Barta's bound for the Heisenberg model on a 14-site fragment of the simple cubic lattice

For 14 spins 1/2, H = Σ Sᵢ·Sⱼ over 21 bonds: 1–2, 1–5, 2–3, 2–7, 3–4, 3–8, 4–10, 5–6, 5–7, 6–8, 6–11, 7–8, 7–9, 7–12, 8–10, 8–13, 9–10, 10–14, 11–13, 12–13, 13–14. Bound the lowest energy E with total Sᶻ = 1, and the step from E to the lowest energy with Sᶻ = 2.

Bounds are rounded outwards (lower ones down, upper ones up) unless marked “about”. Errors and the step's range come from the printed bounds.

Rotating the sublattice {1,3,6,7,10,13} by π about z (Marshall) makes every exchange element −1/2, so E ≥ min Hψ/ψ for any ψ > 0 on the 3003 configurations with 6 spins down. By Lieb–Mattis the ground state has spin (8 − 6)/2 = 1, so E is its energy. If a counts antiparallel bonds, ψ = 1 has Hψ/ψ = 5.25 − a. As a is at most 21 and averages 21×2×6×8/(14×13) = 144/13, −15.75 ≤ E ≤ −5.826.

Take ψ = tᵃ with t = 1.25. Exchanging an antiparallel bond's spins adds −½t^(the change in a) to the diagonal energy. The worst configuration at each a:
a | configurations | down spins of the worst | Hψ/ψ
21 | 1 | {1,3,6,7,10,13} | −5.25 − ½(4t⁻³ + 8t⁻⁴ + 2t⁻⁵ + 4t⁻⁶ + 2t⁻⁷ + t⁻⁸) ≥ −9.058
18 | 4 | {1,4,6,7,10,13} | −3.75 − ½(t³ + t⁻¹ + 2t⁻² + 3t⁻³ + 6t⁻⁴ + 3t⁻⁵ + 2t⁻⁶) ≥ −8.518
17 | 27 | {2,4,6,7,10,13} | −3.25 − ½(2t + 1 + 4t⁻² + 4t⁻³ + 5t⁻⁴ + t⁻⁵) ≥ −8.492
16 | 28 | {1,3,6,9,10,13} | −2.75 − ½(t⁵ + 2t⁻¹ + 5t⁻² + 3t⁻³ + 4t⁻⁴ + t⁻⁵) ≥ −8.427
15 | 89 | {1,3,7,8,10,13} | −2.25 − ½(t⁶ + 1 + 2t⁻¹ + 7t⁻² + 3t⁻³ + t⁻⁴) ≥ −8.671
14 | 208 | {2,5,7,8,10,13} | −1.75 − ½(2t² + 2t + 4 + 2t⁻¹ + 4t⁻²) ≥ −8.643
13 | 346 | {1,3,6,8,10,13} | −1.25 − ½(t⁸ + 4 + 4t⁻¹ + 4t⁻²) ≥ −9.111
12 | 522 | {1,6,8,9,10,13} | −0.75 − ½(2t⁴ + t³ + t² + t + 3 + 2t⁻¹ + 2t⁻²) ≥ −8.515
11 | 580 | {3,5,6,7,8,10} | −0.25 − ½(t⁷ + 2t³ + t + 3 + 2t⁻¹ + 2t⁻²) ≥ −8.153
10 | 514 | {5,6,7,8,10,12} | 0.25 − ½(2t⁴ + 3t³ + t² + t + 2 + t⁻²) ≥ −7.848
9 | 385 | {2,3,6,7,8,9} | 0.75 − ½(t⁵ + 4t³ + 2t² + t + 1) ≥ −7.370
8 | 201 | {5…10} | 1.25 − ½(t⁵ + 2t⁴ + 3t³ + 2t²) ≥ −7.210
7 | 75 | {1,4,5,9,10,14} | 1.75 − ½(t⁷ + t⁴ + 3t³ + 2t²) ≥ −6.348
6 | 22 | {3,4,8,10,13,14} | 2.25 − ½(t⁶ + 3t⁴ + 2t²) ≥ −4.882
5 | 1 | {1,2,5,7,9,12} | 2.75 − ½(t⁸ + 4t⁴) ≥ −5.114
So E ≥ −9.111. Raising t worsens the row a = 13, and lowering it a = 21. Numerically, those values of a hold 11% and 23% of the true state's weight.

For comparison, H is the sum of the stars of 2, 3, 4 and 5 bonds around {1,3,6,7,10,13}, with the minima −(2 + 2)/4, −(3 + 2)/4, −(4 + 2)/4 and −(5 + 2)/4, so E ≥ −1 − 2×1.25 − 2×1.5 − 1.75 = −8.25.

The eigenvector certifies −7.66266 ≤ E ≤ −7.66265. Barta's and Rayleigh's bounds, each optimized, with parameters counted after symmetry and errors relative to that upper end:
  tᵃ (1 parameter): −9.082 (19%) and −7.256 (5.3%)
  a factor per bond and site (19 parameters): −8.200 (7.0%) and −7.498 (2.1%)
  + pairs at distance 2 (39 parameters, 0.3 s): −8.049 (5.0%) and −7.568 (1.2%)
  + all pairs (50 parameters, 0.3 s): −8.000 (4.4%) and −7.582 (1.1%)
Rayleigh's best t is about 1.368, and at its unrounded value Barta's bound is about −11.9.

With 5 spins down, such functions give [−7.224, −6.786]. So by them alone the step lies between −7.224 + 7.582 = 0.358 and −6.786 + 8 = 1.214. That sector's eigenvector certifies [−6.83925, −6.83924], and the two eigenvectors narrow the difference to [0.8234, 0.82342].